A lower bound from overlapping impurity models for a 10-site piece of the triangular lattice in the Hubbard model

The sites, with one orbital each, lie on a triangular grid:

   1   2   3
 4   5   6   7   8
       9      10

The 16 nearest-neighbour bonds are 1–2–3, 4–5–6–7–8, 1–4, 1–5, 2–5, 2–6, 3–6, 3–7, 5–9, 6–9, 7–10 and 8–10. The Hamiltonian is H = −t Σ hᵢⱼ + U Σ nᵢ↑nᵢ↓, where hᵢⱼ = Σσ (c†ᵢσ cⱼσ + h.c.) hops along a bond. Here t = −1 and U = 3, so energies are in units of |t|.

We bound E₀, the lowest energy of this finite lattice model with 12 electrons, by writing H as small impurity models plus free electrons.

Bounds are rounded outwards (lower ones down, upper ones up). Gaps and their percentages come from the printed numbers.

The one-electron levels are −2.096, −1.776, −1.287, −1.227, −1, −0.332, 0.628, 1.196, 2.247 and 3.648, so 12 free electrons close a shell below a gap of 0.960. The best determinant found, which breaks spin symmetry with |n↑ − n↓| up to 0.27, gives −4.552 and a Lanczos vector of spin 0 over 44,100 determinants gives E₀ ≤ −5.605. The difference, 1.053, serves as the correlation energy.

Let P be the spin-summed density matrix of free electrons at a temperature τ. For τ = 0.2, the best of seven tried for single sites, the chemical potential is 0.15 and the occupations, each rounded from its full value, are over 1.99 (×4), 1.99, 1.83, 0.17, 0.01 and under 0.01 (×2). In P, site i is tied to just one other orbital, its bath fᵢ ∝ Σ Pᵢⱼcⱼ over j ≠ i. Since 3n↑n↓ = 1.5(n − 1)² + 1.5(n − 1), we take from H, for each site, the two-orbital piece 1.5(nᵢ − 1)² − vΣσ(c†ᵢσfᵢσ + h.c.) + a(nᵢ − 1) + b(Σσ f†ᵢσfᵢσ − 1), with fᵢ normalized. What remains has no interaction, and the lowest energies of all the parts add up to a lower bound, although the fᵢ overlap. A piece's lowest energy is taken over all electron numbers. Below, fᵢ is row i of 100P, rounded and without its smallest entries, for the first of the equivalent sites; v, a and b are tuned; and the slack is the piece's mean in the symmetry-averaged trial state less its bound.

sites | fᵢ ∝ | v | a | b | energy ≥ | slack
1 | −65c₄ − 45c₅ − 44c₂ + 28c₉ + 16c₆ + 10c₇ − 6c₈ − 6c₁₀ | 0.54 | −1.19 | −0.34 | −0.6453 | 0.075
2 | −58c₃ − 44c₁ − 33c₆ − 24c₅ + 22c₉ + 18c₈ + 18c₁₀ − 9c₄ − 8c₇ | 0.31 | −0.9 | −0.07 | −0.2768 | 0.128
3 | −58c₂ − 47c₆ − 41c₇ + 27c₉ + 25c₄ + 15c₅ + 10c₈ + 10c₁₀ | 0.46 | −1.07 | −0.28 | −0.5061 | 0.095
4 | −65c₁ − 46c₅ + 25c₃ + 19c₆ − 14c₈ − 14c₁₀ − 9c₂ + 7c₇ + 6c₉ | 0.43 | −0.6 | 0.42 | −0.4999 | 0.069
5 | −56c₉ − 46c₄ − 45c₁ − 34c₆ − 24c₂ + 15c₃ + 7c₇ | 0.64 | −1.3 | −0.36 | −0.8366 | 0.097
6 | −57c₉ − 47c₃ − 34c₅ − 33c₂ − 31c₇ + 19c₄ + 16c₁ + 6c₈ + 6c₁₀ | 0.67 | −1.4 | −0.44 | −0.8939 | 0.096
7 | −55c₈ − 55c₁₀ − 41c₃ − 31c₆ + 10c₁ − 8c₂ + 7c₄ + 7c₅ + 3c₉ | 0.76 | −0.45 | 0.59 | −1.0732 | 0.092
8, 10 | −73c₁₀ − 55c₇ + 18c₂ − 14c₄ + 10c₃ − 6c₁ + 6c₆ + 3c₉ | 0.54 | −1.05 | −0.17 | −0.6512 | 0.048
9 | −57c₆ − 56c₅ + 28c₁ + 27c₃ + 22c₂ + 6c₄ + 3c₇ + 3c₈ + 3c₁₀ | 0.36 | −0.82 | −0.19 | −0.3230 | 0.125

The 10 pieces add up to at least −6.3572. H's one-body matrix less theirs has eigenvalues e = −0.343, 0.173, 0.968, 0.970, 0.974, 0.975, 0.977, 0.979, 1.439 and 3.727, and the remainder is Σ e(n − 1) over those orbitals, plus (U/2)(12 − 10) = 3. With 12 electrons Σ e(n − 1) is at least −3.405, so E₀ ≥ 3 − 3.405 − 6.3572 = −6.7622. The 10 pieces' slacks add up to 0.873, which is 75% of the 1.1572 between this and the upper bound. The pieces take so much hopping that the gap at the Fermi level shrinks from 0.960 to almost nothing in the remainder.

With P unrounded, τ sets how far the baths reach. A piece can also be a bond with its baths (orthogonalized to it and each other), any one-body terms and tuned shares of U. Each bound is found and verified in about 0.3 s for sites and 2.0 s for bonds, and gaps are shares of the correlation energy.

τ | neighbours' share of Σ Pᵢⱼ², i ≠ j | E₀ ≥ from 10 sites | gap | E₀ ≥ from 16 bonds | gap
0.1 | 86% | −6.775 | 111% | −6.124 | 49%
0.2 | 88% | −6.737 | 108% | −6.138 | 51%
0.3 | 91% | −6.753 | 109% | −6.171 | 54%
0.5 | 95% | −6.806 | 114% | −6.181 | 55%
0.7 | 97% | −6.933 | 126% | −6.156 | 52%
1 | 99% | −7.069 | 139% | −6.126 | 49%
2 | 99.9% | −7.193 | 151% | −6.157 | 52%

Without baths, the bounds and gaps are −9.407 (361%) for sites, −8.239 (250%) for bonds, −7.175 (149%) for triples and −6.624 (97%) for connected sets of four. At best, −6.124 ≤ E₀ ≤ −5.605. At other U, the best of those temperatures give:

U | best determinant | E₀ ≤ | τ | E₀ ≥ from sites | gap | τ | E₀ ≥ from bonds | gap
0.5 | −13.6154 | −13.6460 | 0.1 | −13.6876 | 136% | 0.1 | −13.6638 | 58%
1 | −11.797 | −11.919 | 0.1 | −12.081 | 133% | 0.1 | −11.987 | 56%
2 | −8.169 | −8.649 | 0.1 | −9.244 | 124% | 0.1 | −8.903 | 53%
4 | −1.236 | −2.757 | 0.5 | −4.375 | 106% | 1 | −3.492 | 48%
8 | 9.352 | 7.297 | 0.7 | 4.507 | 136% | 2 | 5.984 | 64%